Free energy of the Blume–Capel model on the rutile net with two types of bond

The infinite rutile net has sites A to F in each cell (x,y,z). With a bare letter meaning cell 0, the bonds of type 1 are the translates of A–B(1,0,0), A–C(0,−1,0), A–D, A–D(0,0,−1), A–E, A–E(0,0,−1), B–F, B–F(0,0,−1), C–F and C–F(0,0,−1); those of type 2 are the translates of D–F(1,−1,0) and E–F. Each site has a spin σ = +1, 0 or −1. The Boltzmann weight has a factor (1/2)^(σᵢσⱼ) for each bond of type 1, (3/2)^(σᵢσⱼ) for each bond of type 2 and (1/8)^(σᵢ²) for each site. Z sums these weights on a box of N sites with free boundaries. Bound p = lim (ln Z)/N, which is −βf per site.

Bounds are rounded outwards (lower ones down, upper ones up), and the gaps between them come from the printed numbers.

Give the states +, 0, − independent probabilities (1/10, 4/5, 1/10) on every site. By Gibbs–Bogoliubov, p is at least any state's entropy plus its mean log weight, here 0.6390 + (1/5) ln(1/8), so p ≥ 0.2231.

Order the sites by z, then y, then x, then letter, and write the weight as a product of one factor W per site, which depends on that site and on a few earlier ones, its shield. Summing over the last site turns its W into a number R(shield), and so on backwards, so each site multiplies Z by between min R and max R. Moving a positive factor from some sites in one W to their translates in another leaves p unchanged, and can make R more even. Each site is numbered 0, and its shield 1, 2, … is the first k of its list, but always includes those before the semicolon, with which it interacts.
A: C(0,−1,0), E(0,0,−1), D(0,0,−1); F(1,0,−1), F(1,−1,0), F(0,−1,0), F(0,0,−1)
B: A(−1,0,0), F(0,0,−1); A, D(0,1,−1), E(0,1,−1), D(−1,0,0), E(−1,0,0)
C: F(0,0,−1); D(0,1,−1), E(0,1,−1), B, F(1,1,−1), A, D(−1,0,0)
D: A, F(1,−1,0); F(0,−1,0), C, B, F(1,0,−1), D(−1,0,0)
E: A; D, C, B, F(0,−1,0), D(−1,0,0), E(−1,0,0)
F: E, C, B; D(−1,0,0), E(−1,0,0), C(−1,0,0), D(−1,1,−1)
Shield states are listed up to reversing all spins.

With nothing moved, only the sites that interact with site 0 matter.
A: W = (1/2)^(σ₀σ₁ + σ₀σ₂ + σ₀σ₃) · (1/8)^(σ₀²), so R(+++) = 1/64 + 2 = 129/64, R(++0) = R(+0+) = R(0++) = 1/32 + 1 + 1/2 = 49/32, R(+0−) = R(+−0) = R(0+−) = R(000) = 2×1/8 + 1 = 5/4, and otherwise R = 21/16.
B: W = (1/2)^(σ₀σ₁ + σ₀σ₂) · (1/8)^(σ₀²), so R(++) = 1/32 + 1 + 1/2 = 49/32, R(+0) = R(0+) = 1/16 + 1 + 1/4 = 21/16, R(+−) = R(00) = 2×1/8 + 1 = 5/4.
C: W = (1/2)^(σ₀σ₁) · (1/8)^(σ₀²), so R(+) = 1/16 + 1 + 1/4 = 21/16, R(0) = 2×1/8 + 1 = 5/4.
D: W = (1/2)^(σ₀σ₁) · (3/2)^(σ₀σ₂) · (1/8)^(σ₀²), so R(++) = 3/32 + 1 + 1/6 = 121/96, R(+0) = 1/16 + 1 + 1/4 = 21/16, R(+−) = 1/24 + 1 + 3/8 = 17/12, R(0+) = 3/16 + 1 + 1/12 = 61/48, R(00) = 2×1/8 + 1 = 5/4.
E: W = (1/2)^(σ₀σ₁) · (1/8)^(σ₀²), so R(+) = 1/16 + 1 + 1/4 = 21/16, R(0) = 2×1/8 + 1 = 5/4.
F: W = (1/2)^(σ₀σ₂ + σ₀σ₃) · (3/2)^(σ₀σ₁) · (1/8)^(σ₀²), so R(+++) = 265/192, R(++0) = R(+0+) = 121/96, R(++−) = R(+00) = R(+−+) = 61/48, R(+0−) = R(+−0) = 17/12, R(+−−) = 3/4 + 1 + 1/48 = 85/48, R(0++) = 49/32, R(0+0) = R(00+) = 21/16, R(0+−) = R(000) = 2×1/8 + 1 = 5/4.
Hence 5/4 × 5/4 × 5/4 × 5/4 × 5/4 × 5/4 ≤ e^(6p) ≤ 129/64 × 49/32 × 21/16 × 17/12 × 21/16 × 85/48, and 0.223 ≤ p ≤ 0.432.

At k = 2, move factors from 1 of E to 0 of A; 1,3 of A to 0,2 of C and 2,3 of A to 0,2 of E.
A: W = (1/2)^(σ₀σ₁ + σ₀σ₂ + σ₀σ₃) · (1/8)^(σ₀²) · (15/14)^(σ₀²) · (7/8)^(σ₁σ₃ + σ₂σ₃) · (13/14)^(σ₂²σ₃²), so R(+++) = 1.485, R(++0) = 1.569, R(++−) = 0.081 + 1.213 + 0.325 = 1.619, R(+0+) = 1.373, R(+00) = R(0+0) = R(00+) = 1.335, R(+0−) = 1.449, R(+−+) = R(+−−) = 0.06218 + 0.92857 + 0.24872 ≈ 1.239, R(+−0) = R(000) = 1.268, R(0++) = 1.275, R(0+−) = 1.345.
B: W = (1/2)^(σ₀σ₁ + σ₀σ₂) · (1/8)^(σ₀²), so R(++) = 1/32 + 1 + 1/2 = 49/32, R(+0) = R(0+) = 1/16 + 1 + 1/4 = 21/16, R(+−) = R(00) = 2×1/8 + 1 = 5/4.
C: W = (1/2)^(σ₀σ₁) · (1/8)^(σ₀²) · (8/7)^(σ₀σ₂), so R(++) = 1/14 + 1 + 7/32 = 289/224, R(+0) = 1/16 + 1 + 1/4 = 21/16, R(+−) = 7/128 + 1 + 2/7 = 1201/896, R(0+) = 1/7 + 1 + 7/64 = 561/448, R(00) = 2×1/8 + 1 = 5/4.
D: W = (1/2)^(σ₀σ₁) · (3/2)^(σ₀σ₂) · (1/8)^(σ₀²), so R(++) = 3/32 + 1 + 1/6 = 121/96, R(+0) = 1/16 + 1 + 1/4 = 21/16, R(+−) = 1/24 + 1 + 3/8 = 17/12, R(0+) = 3/16 + 1 + 1/12 = 61/48, R(00) = 2×1/8 + 1 = 5/4.
E: W = (1/2)^(σ₀σ₁) · (1/8)^(σ₀²) · (14/15)^(σ₁²) · (8/7)^(σ₀σ₂) · (14/13)^(σ₀²σ₂²), so R(++) = R(+0) = 0.072 + 0.933 + 0.220 = 1.225, R(+−) = 0.055 + 0.933 + 0.287 = 1.275, R(0+) = 0.154 + 1 + 0.118 = 1.272, R(00) = 2×0.125 + 1 = 1.250.
F: W = (1/2)^(σ₀σ₂ + σ₀σ₃) · (3/2)^(σ₀σ₁) · (1/8)^(σ₀²), so R(+++) = 265/192, R(++0) = R(+0+) = 121/96, R(++−) = R(+00) = R(+−+) = 61/48, R(+0−) = R(+−0) = 17/12, R(+−−) = 3/4 + 1 + 1/48 = 85/48, R(0++) = 49/32, R(0+0) = R(00+) = 21/16, R(0+−) = R(000) = 2×1/8 + 1 = 5/4.
Hence, rounding outwards, 1.239 × 5/4 × 5/4 × 5/4 × 1.225 × 5/4 ≤ e^(6p) ≤ 1.619 × 49/32 × 1201/896 × 17/12 × 1.276 × 85/48, and 0.218 ≤ p ≤ 0.395.

Next, arbitrary moved factors are optimized for each side separately, the lower one by a local search. The upper bound is then the Markov entropy decomposition, which replaces the entropy per site by that of a site given its shield. Gaps are relative to Δ = p + 0.2877, the gain over uniformly random states, which is 0.531 at the midpoint of the best bounds.
k | shield states | p ≥ | p ≤ | gap/Δ | time
1 | 42 | 0.227 | 0.277 | 9.4% | 0.3 s
2 | 48 | 0.229 | 0.268 | 7.3% | 0.3 s
3 | 84 | 0.232 | 0.258 | 4.9% | 0.3 s
4 | 246 | 0.2391 | 0.2488 | 1.8% | 0.5 s
5 | 732 | 0.2420 | 0.2454 | 0.64% | 0.7 s
6 | 2,190 | 0.2425 | 0.2448 | 0.43% | 3 s
7 | 6,564 | 0.2427 | 0.2446 | 0.36% | 15 s

The Bethe approximation, 0.2433, is not excluded by the bounds. At k = 4, the upper bound is 0.432 with nothing moved, 0.2769 with one-site factors, 0.2489 with pairs and 0.2488 with triples, as with all factors.

The local distribution that attains the k = 7 upper bound has, uncertified, ⟨σᵢσⱼ⟩ = −0.043 on type 1, ⟨σᵢσⱼ⟩ = 0.028 on type 2 and ⟨σᵢ²⟩ = 0.238, against 0, 0 and 0.200 in the product state. With the weight (1/8)^(σᵢ²) changed to w^(σᵢ²), w = 5/44 gives p ≤ 0.2229 and w = 11/80 gives p ≤ 0.2683. As p is convex in ln w, with slope ⟨σᵢ²⟩, chords to p ≥ 0.2427 prove 0.207 ≤ ⟨σᵢ²⟩ ≤ 0.269, averaged over sites.